Sums of squares for a spin-½ chain with XXX, XYY, YYX and Z terms

Each site n ∈ ℤ has a spin ½, with Pauli matrices Xₙ, Yₙ, Zₙ, and

H = Σₙ [−XₙXₙ₊₁Xₙ₊₂ − 0.5 (XₙYₙ₊₁Yₙ₊₂ + YₙYₙ₊₁Xₙ₊₂) + Zₙ].

Bound the ground-state energy per site, e, by writing H as a constant plus squares.

Bounds are rounded outwards (lower ones down, upper ones up), but values after ≈ are rounded to the nearest. Gaps come from the printed numbers.

Term by term, e ≥ −3. Anticommuting terms do better, with a term shared among its translates where that helps: (−X₁X₂X₃ − 0.5X₂Y₃Y₄ + Z₂)² = 2.25 and (−(1/6)Y₁Y₂X₃ − (1/6)Y₂Y₃X₄ − (1/6)Y₃Y₄X₅)² = 1/12, so e ≥ −1.5 − √(1/12) ≥ −1.789.

A square A†A has a nonnegative mean, and a Pauli string's lies in [−1, 1]. Write ≃ for equality once summed over translates.
A = 6 + 2Z₂ + 2Z₃ − 4X₁X₂X₃ − X₁Y₂Y₃ − 3X₂Y₃Y₄ has A†A = 70 + 24Z₂ + 24Z₃ − 48X₁X₂X₃ − 12X₁Y₂Y₃ − 36X₂Y₃Y₄ ≃ 70 + 48Z₁ − 48X₁X₂X₃ − 48X₁Y₂Y₃.
B = 6 + 2Z₂ + 2Z₃ − 3Y₁Y₂X₃ − 4X₂X₃X₄ − Y₂Y₃X₄ has B†B = 70 + 24Z₂ + 24Z₃ − 36Y₁Y₂X₃ − 48X₂X₃X₄ − 12Y₂Y₃X₄ ≃ 70 + 48Z₁ − 48X₁X₂X₃ − 48Y₁Y₂X₃.
The summand of H is then ≃ (1/96) A†A + (1/96) B†B − 35/24, so e ≥ −35/24 ≈ −1.4583.

Matrix-product states of bond dimension χ give e ≤ −1.288 (χ = 2), −1.299 (χ = 4) and −1.300 (χ = 8 to 32). From its unrounded means, the best has ⟨A†A⟩ = 7.6 and ⟨B†B⟩ = 7.6. With their weights these contribute 0.079 + 0.079 = 0.158, which up to rounding is its excess over −35/24. The best product state found has −1.172, which puts the correlation energy at about 0.128. Gaps to −1.300 below are fractions of that.

A semidefinite program finds the best squares built from all strings, of limited length, in a window of sites, with leftover terms of H bounded by their size:

most factors | most sites spanned | window | strings | e ≥ | gap | time
1 | 1 | 4 | 13 | −3 | 13× | 0.02 s
1 | 1 | 12 | 37 | −3 | 13× | 0.02 s
2 | 2 | 4 | 40 | −1.479 | 140% | 0.02 s
2 | 2 | 10 | 112 | −1.466 | 130% | 0.07 s
2 | 3 | 6 | 100 | −1.382 | 64% | 0.05 s
3 | 3 | 4 | 112 | −1.403 | 80% | 0.04 s
3 | 3 | 6 | 208 | −1.375 | 59% | 0.2 s
2 | 3 | 10 | 184 | −1.367 | 52% | 0.2 s
3 | 3 | 8 | 304 | −1.337 | 29% | 0.8 s
3 | 3 | 12 | 496 | −1.332 | 25% | 5 s
3 | 4 | 6 | 397 | −1.375 | 59% | 0.6 s
4 | 4 | 6 | 640 | −1.375 | 59% | 2 s

So −1.332 ≤ e ≤ −1.300. The lower bound comes from the row (3, 3, 12), by a separate certificate that is not printed. The row (2, 3, 10) falls from −1.367 to −1.394 when the squares may not use Yₙ anywhere, −1.389 without Xₙ, −1.380 without YₙXₙ₊₁, −1.380 without XₙYₙ₊₁, −1.376 without XₙZₙ₊₂, −1.375 without XₙZₙ₊₁, −1.375 without ZₙXₙ₊₁ and −1.374 without XₙXₙ₊₁. Other strings, which it uses no more than these, were not tested.

uncertified mean | best row's optimum | trial state
XₙXₙ₊₁Xₙ₊₂ | 0.799 | 0.802
XₙYₙ₊₁Yₙ₊₂ | 0.398 | 0.311
YₙYₙ₊₁Xₙ₊₂ | 0.398 | 0.311
Zₙ | −0.134 | −0.187